Weighted cluster bounds for the t–J model on a two-dimensional net with 12-rings and four sites per cell at n = 5/8

Spin-½ electrons move on an infinite two-dimensional lattice with sites A, B, C and D in each cell, and the operators c are projected so that no site is doubly occupied. Each cell's bonds, with the far end's cell offset in brackets, are of two types:
  α: A–B
  β: A–C, B–D, A–C(1,0), D–B(1,1)
Coordination numbers are 3 for A and B, and 2 for C and D.

  H = Σ_bonds [−t T_ij + J(S_i·S_j − (1/4) n_i n_j)],

with T_ij = Σ_σ (c†_iσ c_jσ + h.c.), n_i = n_i↑ + n_i↓ and S_i the spin at i. Here t = 1 and J = 0.4. There are n = 5/8 electrons per site, or 5/2 per cell, and e is the ground-state energy per site. How well do clusters of 2 to 10 sites bound e from below?

Bounds are rounded outwards (lower ones down, upper ones up), and levels are rounded down unless marked “about”. Unless stated otherwise, gaps and percentages come from the printed numbers.

Single bonds. Sharing each site's terms equally among its bonds writes H − μ Σ n_i, with μ = 1.4, as a sum of two-site operators h.
  α, 1 per cell (1 = A, 2 = B): h = −T_12 + 0.4 S_1·S_2 − 0.1 n_1 n_2 − (7/15)(n_1 + n_2). With N = 0 to 2 electrons the lowest levels are 0, −22/15 and −4/3.
  β, 4 per cell (1 = A, 2 = C): h = −T_12 + 0.4 S_1·S_2 − 0.1 n_1 n_2 − (7/15) n_1 − 0.7 n_2. The levels are 0, −1.5902 and −47/30.
A cell has ⟨Σ n_i⟩ = 2.5, so e ≥ [−1.4667 + 4 × (−1.5902) + 1.4 × 2.5]/4 ≥ −1.0819.

Upper bounds come from trial states. Uncorrelated sites, filled at random, have energy −25/512. A Fermi sea with one fixed spin direction on each site (a net spin of 0.31 per site) gives e ≤ −0.6492. Separate strips holding 19/20 of the bonds, in matrix-product states of bond dimension 120, give e ≤ −0.6828. A gap is the distance from a lower bound to −0.6828, relative to the energy −25/512 + 0.6828 ≈ 0.6340 gained over the uncorrelated sites.

Anderson's clusters. Averaging a ground state over the lattice's symmetries keeps its energy and gives equivalent terms equal means. The equivalent sites are A ~ B and C ~ D. So if a cluster operator h has the same total coefficient, for each type of term, as one cell of H − μ Σ n_i, then 4e − 2.5μ = ⟨h⟩, which is at least the lowest level λ of h over all sectors of particle number and Sᶻ. Each bound has its own best μ, and a cluster's means refer to a mixture of the lowest states of h with the right density. The table gives the lower bound on e when each total is shared equally, and when the shares are optimized. Sites are named by position, so B10 is site B of cell (1,0).
row | sites | shape | bonds | largest sector | equal weights | optimized | gap | seconds
(a) | A00 B00 C00 | path | 1α 1β | 6 | −1.0939 | −1.0242 | 54% | <0.1
(b) | A00 B00 C00 D00 | path | 1α 2β | 12 | −0.9470 | −0.9470 | 42% | <0.1
(c) | A00 B00 C00 C10 | star | 1α 2β | 12 | −0.8974 | −0.8927 | 33% | <0.1
(d) | A00 B00 C00 D00 C10 | tree | 1α 3β | 30 | −0.9021 | −0.8834 | 32% | <0.1
(e) | A00 B00 C00 A10 C10 | tree | 1α 3β | 30 | −0.8848 | −0.8488 | 26% | 0.1
(f) | D00 A11 B11 C11 D11 C21 | tree | 1α 4β | 90 | −0.8683 | −0.8683 | 29% | <0.1
(g) | A00 A10 B10 C10 A20 C20 | tree | 1α 4β | 90 | −0.8589 | −0.8285 | 23% | 0.1
(h) | A00 B00 C00 D00 C10 A11 B11 | tree | 2α 4β | 210 | −0.8985 | −0.8709 | 30% | 0.3
(i) | B00 D00 A11 B11 C11 D11 C21 | tree | 1α 5β | 210 | −0.8439 | −0.8208 | 22% | 0.3
(j) | A00 B00 D00 A11 B11 C11 D11 C21 | tree | 2α 5β | 560 | −0.8868 | −0.8205 | 22% | 0.8
(k) | B00 D00 A01 A11 B11 C11 D11 C21 | tree | 1α 6β | 560 | −0.8351 | −0.8090 | 20% | 0.6
(l) | A00 B00 C00 D00 C10 A11 B11 C11 C21 | tree | 2α 6β | 1680 | −0.8713 | −0.8634 | 28% | 0.8
(m) | B00 D00 A01 A11 B11 C11 D11 A21 C21 | tree | 1α 7β | 1680 | −0.8367 | −0.8014 | 19% | 1
(n) | A00 B00 D00 A10 B10 C10 D10 A11 B11 C21 | path | 3α 6β | 4200 | −0.9059 | −0.8791 | 31% | 5
(o) | B00 D00 A01 A11 B11 C11 D11 A21 C21 B22 | tree | 1α 8β | 4200 | −0.8392 | −0.7974 | 18% | 3
With equal weights (d), (h), (j), (l), (m), (n) and (o) each lose to some smaller cluster. Optimized, (g) with 6 sites beats every equal-weight row.

Number the sites as listed, from 1. Row (a) has bonds α 12, β 13. Its optimized weights, at μ = 0.55, round to
  h = −T_12 − 4 T_13 + 0.4 S_1·S_2 + 1.6 S_1·S_3 − 0.1 n_1 n_2 − 0.4 n_1 n_3 − 1.65 n_1 + 0.55 n_2 − 1.1 n_3.
With 0, 1, 2, … electrons the lowest levels are about 0.00, −5.474, −5.471, −3.92. The proved minimum gives e ≥ [−5.4740 + 0.55 × 2.5]/4 ≥ −1.0248. A separate certificate, not shown, has less rounded coefficients, and its own minimum over all particle numbers gives −1.0242.

Row (e) has bonds α 12, β 13 15 45. Its optimized weights, at μ = 0.6, round to
  h = −T_12 − 1.34 T_13 − 1.99 T_15 − 0.67 T_45 + 0.4 S_1·S_2 + 0.11 S_1·S_3 + 1.03 S_1·S_5 + 0.46 S_4·S_5 − 0.1 n_1 n_2 − 0.31 n_1 n_3 − 0.3 n_1 n_5 + 0.21 n_4 n_5 − 0.67 n_1 − 0.24 n_2 − 0.29 n_4 − 0.36 n_3 − 0.84 n_5.
The levels are about 0.00, −3.31, −4.62, −4.895, −4.893, −3.86. The proved minimum gives e ≥ [−4.8954 + 0.6 × 2.5]/4 ≥ −0.8489. A separate certificate with less rounded coefficients gives −0.8488.

Row (g) has bonds α 23, β 14 24 26 56. Its optimized weights, at μ = 0.4, round to
  h = −T_23 − 1.17(T_14 + T_56)/2 − 2.83(T_24 + T_26)/2 + 0.4 S_2·S_3 + 0.6(S_1·S_4 + S_5·S_6)/2 + (S_2·S_4 + S_2·S_6)/2 − 0.1 n_2 n_3 − 0.56(n_1 n_4 + n_5 n_6)/2 + 0.16(n_2 n_4 + n_2 n_6)/2 + 0.31(n_1 + n_5)/2 − n_2 − 0.11 n_3 − 0.8(n_4 + n_6)/2.
The levels are about 0.00, −2.97, −4.02, −4.313, −4.314, −4.14, −3.01. The proved minimum gives e ≥ [−4.3143 + 0.4 × 2.5]/4 ≥ −0.8286. A separate certificate with less rounded coefficients gives −0.8285.

Row (m) has bonds α 45, β 12 25 36 46 49 57 89. In its certificate, at μ = 0.43, h is the sum over rows of the coefficient times the average of the operators.
operators | equal share | mean at equal shares (uncertified) | optimized coefficient, rounded
T_ij on β bonds, total −4:
  T_12 | 1/7 | 0.71 | −0.38
  T_25 | 1/7 | 0.48 | −0.81
  T_36, T_89 | 2/7 | 0.76 | −0.61
  T_46, T_49 | 2/7 | 0.46 | −1.71
  T_57 | 1/7 | 0.51 | −0.49
S_i·S_j on β bonds, total 1.6:
  S_1·S_2 | 1/7 | −0.13 | 0.15
  S_2·S_5 | 1/7 | −0.09 | 0.21
  S_3·S_6, S_8·S_9 | 2/7 | −0.12 | 0.35
  S_4·S_6, S_4·S_9 | 2/7 | −0.11 | 0.72
  S_5·S_7 | 1/7 | −0.18 | 0.17
n_i n_j on β bonds, total −0.4:
  n_1 n_2 | 1/7 | 0.26 | −0.16
  n_2 n_5 | 1/7 | 0.30 | −0.14
  n_3 n_6, n_8 n_9 | 2/7 | 0.22 | −0.22
  n_4 n_6, n_4 n_9 | 2/7 | 0.31 | 0
  n_5 n_7 | 1/7 | 0.40 | 0.12
n_i on A and B, total −0.86:
  n_1 | 1/5 | 0.64 | 0.03
  n_3, n_8 | 2/5 | 0.61 | 0.02
  n_4 | 1/5 | 0.61 | −0.5
  n_5 | 1/5 | 0.59 | −0.41
n_i on C and D, total −0.86:
  n_2 | 1/4 | 0.60 | −0.16
  n_6, n_9 | 1/2 | 0.58 | −0.52
  n_7 | 1/4 | 0.78 | −0.18
The terms that leave no choice add −T_45 + 0.4 S_4·S_5 − 0.1 n_4 n_5.
The levels are about 0.00, −2.12, −3.30, −3.81, −4.16, −4.280, −4.281, −4.262, −3.96, −3.07. The proved minimum gives e ≥ [−4.2811 + 0.43 × 2.5]/4 ≥ −0.8016. A separate certificate with less rounded coefficients gives −0.8014. Equal weights let ⟨T_36⟩ exceed ⟨T_46⟩ by 0.30, and the optimum brings both to about 0.58.

Reweighting (m) gains 0.0353, or 23% of its gap at equal weights. By the unrounded bounds of separate runs, reweighting only T_ij gives 66% of that gain, only n_i gives 17%, only n_i n_j gives 16% and only S_i·S_j gives 4%. Reweighting all but T_ij gives 92%, all but n_i gives 97%, all but n_i n_j gives over 99% and all but S_i·S_j gives 95%.

The gap 0.1186 of (m) splits among the terms of H by the difference of their uncertified means:
term | coefficient per site | mean in the bound | in the best trial state | part of the gap
T_ij on α bonds | −0.25 | 0.4807 | 0.5152 | −0.0086
T_ij on β bonds | −1 | 0.5790 | 0.4697 | 0.1093
S_i·S_j on α bonds | 0.1 | −0.0704 | −0.1290 | −0.0059
n_i n_j on α bonds | −0.025 | 0.3163 | 0.3003 | 0.0004
S_i·S_j on β bonds | 0.4 | −0.1392 | −0.0768 | 0.0250
n_i n_j on β bonds | −0.1 | 0.3158 | 0.3325 | −0.0017
These approximate parts add up to 0.1185.

Result: −0.7974 ≤ e ≤ −0.6828, a gap of 18%. The lower bound comes from row (o), by a separate certificate that is not shown. The best mean-field energy found, −0.6492, is too high by 0.0336 to 0.1482.